Thermal magnetization of the spin-½ anisotropic XY ferromagnet in a field on the kagome lattice with two types of bond at T = 16

The infinite kagome lattice has sites A, B and C in each cell (x,y). With a bare letter meaning cell 0, the bonds of type 1 are the translates of A–B, A–B(−1,0), A–C and A–C(0,−1); those of type 2 are the translates of B–C and B–C(1,−1). Each site has Pauli matrices X, Y, Z, and H is the sum of −2 XᵢXⱼ − YᵢYⱼ over bonds of type 1, −4 XᵢXⱼ − 2 YᵢYⱼ over bonds of type 2 and −2 Zᵢ over sites. Bound ⟨Z₁⟩, where spin 1 is on B, in any equilibrium state at temperature T = 16 that has all of H's symmetries.

Bounds are rounded outwards (lower ones down, upper ones up), unless marked "about". Gaps come from the printed numbers.

In equilibrium no local operator a can lower the free energy, which gives the energy–entropy balance ⟨a†[H,a]⟩/T ≥ ⟨a†a⟩ ln(⟨a†a⟩/⟨aa†⟩). The right side is convex, and so at least its tangent (1 + t)⟨a†a⟩ − c⟨aa†⟩ whenever c ≥ eᵗ.

Number the nearby sites 2 = C, 3 = A, 4 = A(1,0), 5 = C(1,−1), 6 = A(0,1), 7 = B(−1,1). Then [H, X₁] = 2iZ₁Y₃ + 2iZ₁Y₄ + 4iZ₁Y₂ + 4iZ₁Y₅ − 4iY₁ and [H, Z₁] = 4iY₁X₃ − 2iX₁Y₃ + 4iY₁X₄ − 2iX₁Y₄ + 8iY₁X₂ − 4iX₁Y₂ + 8iY₁X₅ − 4iX₁Y₅, and so on. Symmetry, with complex conjugation, reduces the averages needed below to m₁ = ⟨Z₁⟩, m₂ = ⟨X₁X₂⟩, m₃ = ⟨Y₁Y₂⟩, m₄ = ⟨Y₁Y₃⟩, m₅ = ⟨X₁X₃⟩ and m₆ = ⟨Z₁Z₂⟩. Each inequality is scaled to whole numbers.

For a lower bound:
a = X₂ + iY₂ has ⟨a†a⟩ = 2 − 2m₁, ⟨aa†⟩ = 2 + 2m₁ and ⟨a†[H,a]⟩ = −8 + 8m₁ + 16m₂ + 8m₃ + 4m₄ + 8m₅, and with t = 1/2, c = 5/3 gives −2 + 82m₁ + 12m₂ + 6m₃ + 3m₄ + 6m₅ ≥ 0.
As no m exceeds 1 in size, m₁ ≥ −25/82, about −0.305.

For an upper bound:
a = X₂ − iY₂ has ⟨a†a⟩ = 2 + 2m₁, ⟨aa†⟩ = 2 − 2m₁ and ⟨a†[H,a]⟩ = 8 + 8m₁ + 16m₂ + 8m₃ + 4m₄ + 8m₅, and with t = 1, c = 11/4 gives 8 − 36m₁ + 4m₂ + 2m₃ + m₄ + 2m₅ ≥ 0.
The positive operator (1 − X₁X₂)(1 − Y₁Y₂) gives 1 − m₂ − m₃ − m₆ ≥ 0.
The positive operator (1 − Z₂)(1 − Z₁) gives 1 − 2m₁ + m₆ ≥ 0.
Added with weights 1, 2, 2, these make 12 − 40m₁ + 2m₂ + m₄ + 2m₅ ≥ 0. As no m exceeds 1 in size, m₁ ≤ 17/40, about 0.425.

Imposing this for every a on k connected sites, at 12 equally spaced t up to ±1.1, with stationarity and positive density matrices on k + 1 sites, is a semidefinite program. Gaps are relative to the last interval's midpoint, 0.112.
k | shapes of k sites | unknown averages | m₁ ≥ | m₁ ≤ | gap | time
1 | 2 | 8 | −0.233 | 0.381 | 548% | 0.2 s
2 | 2 | 55 | 0.014 | 0.215 | 179% | 0.4 s
3 | 6 | 379 | 0.049 | 0.175 | 113% | 19 s

At k = 3, the range is [−0.962, 0.970] without the balance inequalities, [0.022, 0.315] with only the negative t, [0.046, 0.175] with only the positive t, and [0.045, 0.179] with four t up to ±0.9. Leaving out stationarity gives [0.046, 0.178]. At other temperatures, with the t spaced to suit, it is [0.027, 0.035] at T = 64, [0.045, 0.077] at T = 32, [−0.024, 0.348] at T = 8 and [−0.100, 0.504] at T = 4.